Mean-field theory and entanglement in the transverse-field Ising model on a star with four arms

Each site has a spin ½ with Pauli matrices X, Y, Z, and a string is a product of these. Is the lowest energy of a product of single-site states also a lower bound on the lowest eigenvalue E₀?
  (a) H = 2Z₁Z₂ + 2Z₁Z₃ + 2Z₁Z₄ + 2Z₁Z₅ − X₁ − 4X₂ − 4X₃ − 4X₄ − 4X₅
  (b) H = −Z₁Z₂ − Z₁Z₃ − Z₁Z₄ − Z₁Z₅ − X₁ − 3X₂ − 3X₃ − 3X₄ − 3X₅

Bounds are rounded outwards (lower ones down, upper ones up). Percentages come from the rounded numbers as printed.

(a) Such a product, with Bloch vectors (xᵢ, yᵢ, zᵢ), has the energy E = 2z₁z₂ + 2z₁z₃ + 2z₁z₄ + 2z₁z₅ − x₁ − 4x₂ − 4x₃ − 4x₄ − 4x₅. Each vector has length at most 1, so with one Lagrange multiplier for each site,
  L = 4(x₁² + z₁²) + (9/2)(x₂² + z₂²) + (9/2)(x₃² + z₃²) + (9/2)(x₄² + z₄²) + (9/2)(x₅² + z₅²) ≤ 22,
and completing the squares gives
  2E + L + 521/36 = (1/4)(4x₁ − 1)² + (1/18)(9x₂ − 8)² + (1/18)(9x₃ − 8)² + (1/18)(9x₄ − 8)² + (1/18)(9x₅ − 8)² + (1/18)(4z₁ + 9z₂)² + (1/18)(4z₁ + 9z₃)² + (1/18)(4z₁ + 9z₄)² + (1/3)(2z₁ + 3z₅)² + (3/2)z₅².
So every product of single-site states, and every mixture of them, has E ≥ −(22 + 521/36)/2 = −1313/72 ≥ −18.2362.

Now allow entanglement, and start from the state with X₁ = X₂ = X₃ = X₄ = X₅ = 1. With c = cos θ and s = sin θ, U = exp(iθG/2) has U†PU = cP + i·sPG if P anticommutes with G. Apply U in turn for
  G = Y₁Z₂, c₁ = 12/13, s₁ = −5/13
  G = Z₁Y₅, c₂ = 12/13, s₂ = −5/13
  G = Z₁Y₃, c₃ = 12/13, s₃ = −5/13
  G = Z₁Y₄, c₄ = 12/13, s₄ = −5/13
Only products of the fixed strings have nonzero means in the starting state, so ⟨Z₁Z₂⟩ = s₁ = −5/13, ⟨Z₁Z₃⟩ = s₃ = −5/13, ⟨Z₁Z₄⟩ = s₄ = −5/13, ⟨Z₁Z₅⟩ = s₂ = −5/13, ⟨X₁⟩ = c₁c₂c₃c₄ = 20736/28561, ⟨X₂⟩ = c₁ = 12/13, ⟨X₃⟩ = c₃ = 12/13, ⟨X₄⟩ = c₄ = 12/13, ⟨X₅⟩ = c₂ = 12/13. This gives ⟨H⟩ = 2·(−5/13) + 2·(−5/13) + 2·(−5/13) + 2·(−5/13) − 20736/28561 − 4·(12/13) − 4·(12/13) − 4·(12/13) − 4·(12/13) ≤ −18.5721. That is 1.8% deeper than the bound on products. So mean-field theory gives no lower bound, and every ground state is entangled.

On any set of mutually anticommuting strings P, Σ⟨P⟩² ≤ 1, because the operator Σ⟨P⟩P has the mean Σ⟨P⟩² and squares to that same number. These inequalities can be added with weights. The weighted sets
  1 × {Z₁Z₂, X₁}
  12 × {Z₁Z₂, X₂}
  1 × {Z₁Z₃, X₁}
  12 × {Z₁Z₃, X₃}
  1 × {Z₁Z₄, X₁}
  12 × {Z₁Z₄, X₄}
  1 × {Z₁Z₅, X₁}
  12 × {Z₁Z₅, X₅}
add up to 13⟨Z₁Z₂⟩² + 13⟨Z₁Z₃⟩² + 13⟨Z₁Z₄⟩² + 13⟨Z₁Z₅⟩² + 4⟨X₁⟩² + 12⟨X₂⟩² + 12⟨X₃⟩² + 12⟨X₄⟩² + 12⟨X₅⟩² ≤ 52. By Cauchy–Schwarz, with each squared coupling divided by its coefficient in that sum,
  ⟨H⟩² ≤ 52·(4/13 + 4/13 + 4/13 + 4/13 + 1/4 + 16/12 + 16/12 + 16/12 + 16/12) = 1063/3,
so all states have ⟨H⟩ ≥ −18.8238.

Hence −18.8238 ≤ E₀ ≤ −18.5721, a gap of 1.4% of the trial energy's depth below the spectrum's mean (at 0). Numerically (uncertified) E₀ ≈ −18.5779, so the lower bound has 98% of the slack.

(b) Here E = −z₁z₂ − z₁z₃ − z₁z₄ − z₁z₅ − x₁ − 3x₂ − 3x₃ − 3x₄ − 3x₅. With
  L = (3/2)(x₁² + z₁²) + (7/2)(x₂² + z₂²) + (7/2)(x₃² + z₃²) + (7/2)(x₄² + z₄²) + (7/2)(x₅² + z₅²) ≤ 31/2,
we have
  2E + L + 230/21 = (1/6)(3x₁ − 2)² + (1/14)(7x₂ − 6)² + (1/14)(7x₃ − 6)² + (1/14)(7x₄ − 6)² + (1/14)(7x₅ − 6)² + (1/14)(−2z₁ + 7z₂)² + (1/14)(−2z₁ + 7z₃)² + (1/14)(−2z₁ + 7z₄)² + (1/14)(−2z₁ + 7z₅)² + (5/14)z₁².
So every product of single-site states has E ≥ −(31/2 + 230/21)/2 = −1111/84 ≥ −13.2262.

Now allow entanglement, and start from the state with X₁ = X₂ = X₃ = X₄ = X₅ = 1. Apply U in turn for
  G = Y₁Z₂, c₁ = 24/25, s₁ = 7/25
  G = Z₁Y₅, c₂ = 24/25, s₂ = 7/25
  G = Z₁Y₃, c₃ = 24/25, s₃ = 7/25
  G = Z₁Y₄, c₄ = 24/25, s₄ = 7/25
Then ⟨Z₁Z₂⟩ = s₁ = 7/25, ⟨Z₁Z₃⟩ = s₃ = 7/25, ⟨Z₁Z₄⟩ = s₄ = 7/25, ⟨Z₁Z₅⟩ = s₂ = 7/25, ⟨X₁⟩ = c₁c₂c₃c₄ = 331776/390625, ⟨X₂⟩ = c₁ = 24/25, ⟨X₃⟩ = c₃ = 24/25, ⟨X₄⟩ = c₄ = 24/25, ⟨X₅⟩ = c₂ = 24/25. This gives ⟨H⟩ = −7/25 − 7/25 − 7/25 − 7/25 − 331776/390625 − 3·(24/25) − 3·(24/25) − 3·(24/25) − 3·(24/25) ≤ −13.4893. That is 2.0% deeper than the bound on products, so the ground state is entangled.

The weighted sets
  1 × {Z₁Z₂, X₁}
  11 × {Z₁Z₂, X₂}
  1 × {Z₁Z₃, X₁}
  11 × {Z₁Z₃, X₃}
  1 × {Z₁Z₄, X₁}
  11 × {Z₁Z₄, X₄}
  1 × {Z₁Z₅, X₁}
  11 × {Z₁Z₅, X₅}
add up to 12⟨Z₁Z₂⟩² + 12⟨Z₁Z₃⟩² + 12⟨Z₁Z₄⟩² + 12⟨Z₁Z₅⟩² + 4⟨X₁⟩² + 11⟨X₂⟩² + 11⟨X₃⟩² + 11⟨X₄⟩² + 11⟨X₅⟩² ≤ 48. By Cauchy–Schwarz,
  ⟨H⟩² ≤ 48·(1/12 + 1/12 + 1/12 + 1/12 + 1/4 + 9/11 + 9/11 + 9/11 + 9/11) = 2036/11,
so all states have ⟨H⟩ ≥ −13.6049.

Hence −13.6049 ≤ E₀ ≤ −13.4893, a gap of 0.86% of the trial energy's depth below the spectrum's mean (at 0). Numerically E₀ ≈ −13.4995, so the lower bound has 91% of the slack.